Two equal rooms joined by two doors

The hard box 0 < x < 16, 0 < y < 5 has a thin hard wall at x = 8, open for 0 < y < 1 and 2 < y < 4. Bound the lowest levels of the continuum −∇².

Bounds, including those on the lowest level's shift, are rounded outwards (lower ones down, upper ones up). Gaps and the shift come from the printed numbers.

Without the wall, the first levels are 281π²/6400 = 0.4333 and 89π²/1600 = 0.5489967. With the doors shut, the first is 89π²/1600 = 0.5489967. At energy E, the mode sin qy with q = mπ/5 has κ = √(q² − E), and with unit value at the wall and zero at both ends, its slope drops there by D = 2κ coth 8κ.

Weinstein's method lowers the levels by relaxing ψ = 0 on the wall to the single condition ∫gψ dy = 0. Take g = 5 on (1, 1.25), 4 on (1.25, 1.75), 12 on (1.75, 2), 9 on (4, 4.25) and 2 on (4.25, 5), so that G = ∫g sin qy dy = [5 cos(q) − cos(5q/4) + 8 cos(7q/4) − 12 cos(2q) + 9 cos(4q) − 7 cos(17q/4) − 2 cos(5q)]/q. At E = 0.52:

m | κ | D | G | G²/D ≤
1 | 0.35386i | −2.204 | 6.713 | −20.44
2 | 1.029 | 2.058 | 2.561 | 3.19
3 | 1.7416 | 3.483 | 3.631 | 3.79
4 | 2.4076 | 4.815 | −6.503 | 8.79
5 | 3.0577 | 6.115 | −1.460 | 0.35
6 | 3.7003 | 7.401 | −0.734 | 0.08
7 | 4.3387 | 8.677 | 1.495 | 0.26
8 | 4.9746 | 9.949 | 2.034 | 0.42
9 | 5.609 | 11.22 | −2.822 | 0.71
11 | 6.874 | 13.75 | 0.878 | 0.06

The modes that the table skips have G = 0. The later terms add at most 2.40, for a total of at most −0.39. A negative total means that the constraint removes the one level below E, so λ₁ ≥ 0.52. From above, let ψ solve −∇²ψ = Eψ in each room. Across the doors it is piecewise linear, with 0 at the ends and 1 at 0.5, 6 at 2.5, 6 at 3 and 5 at 3.5. Its transform is F = [4 sin(q/2) − 2 sin(q) − 12 sin(2q) + 12 sin(5q/2) + 2 sin(3q) + 8 sin(7q/2) − 10 sin(4q)]/q². At E = 0.527:

m | κ | D | F | F²D ≤
1 | 0.363615i | −3.069 | 7.964 | −194.6
2 | 1.0257 | 2.051 | −3.722 | 28.5
3 | 1.7396 | 3.479 | −3.329 | 38.6
4 | 2.406 | 4.812 | 4.199 | 84.9
5 | 3.0566 | 6.113 | 0.811 | 4.1
6 | 3.6994 | 7.399 | −0.669 | 3.4
7 | 4.338 | 8.676 | −0.039 | 0.1
8 | 4.974 | 9.948 | −0.184 | 0.4
9 | 5.608 | 11.22 | 1.134 | 14.5
11 | 6.873 | 13.75 | −0.759 | 8.0

The modes that the table skips have F = 0. The later terms add at most 4.4, for a total of at most −7.7. This has the sign of ∫|∇ψ|² − Eψ², so λ₁ ≤ 0.527. With several functions of each kind the sums become matrices, whose negative eigenvalues count the levels. The first row below starts afresh, with a constant g on each piece of wall and a single hat function in each door, and later rows subdivide these, most finely near the wall's tips. Levels that the first row already fixes to within 0.05% are left out.

functions g, ψ | λ₁ | λ₃ | λ₅ | λ₁'s gap/shift | time
2, 2 | 0.515 to 0.531 | 0.882 to 0.936 | 1.497 to 1.597 | 60% | 0.1 s
7, 7 | 0.5206 to 0.5242 | 0.901 to 0.914 | 1.533 to 1.555 | 14% | 0.2 s
14, 14 | 0.52191 to 0.52285 | 0.9054 to 0.9087 | 1.541 to 1.548 | 3.5% | 0.3 s
31, 31 | 0.522318 to 0.522397 | 0.9068 to 0.9072 | 1.544 to 1.545 | 0.30% | 0.5 s

The shift of λ₁ from the shut room is 0.02659 to 0.02668, and the table divides by the first. This shift is also the splitting from the lowest odd state, since that ignores the doors.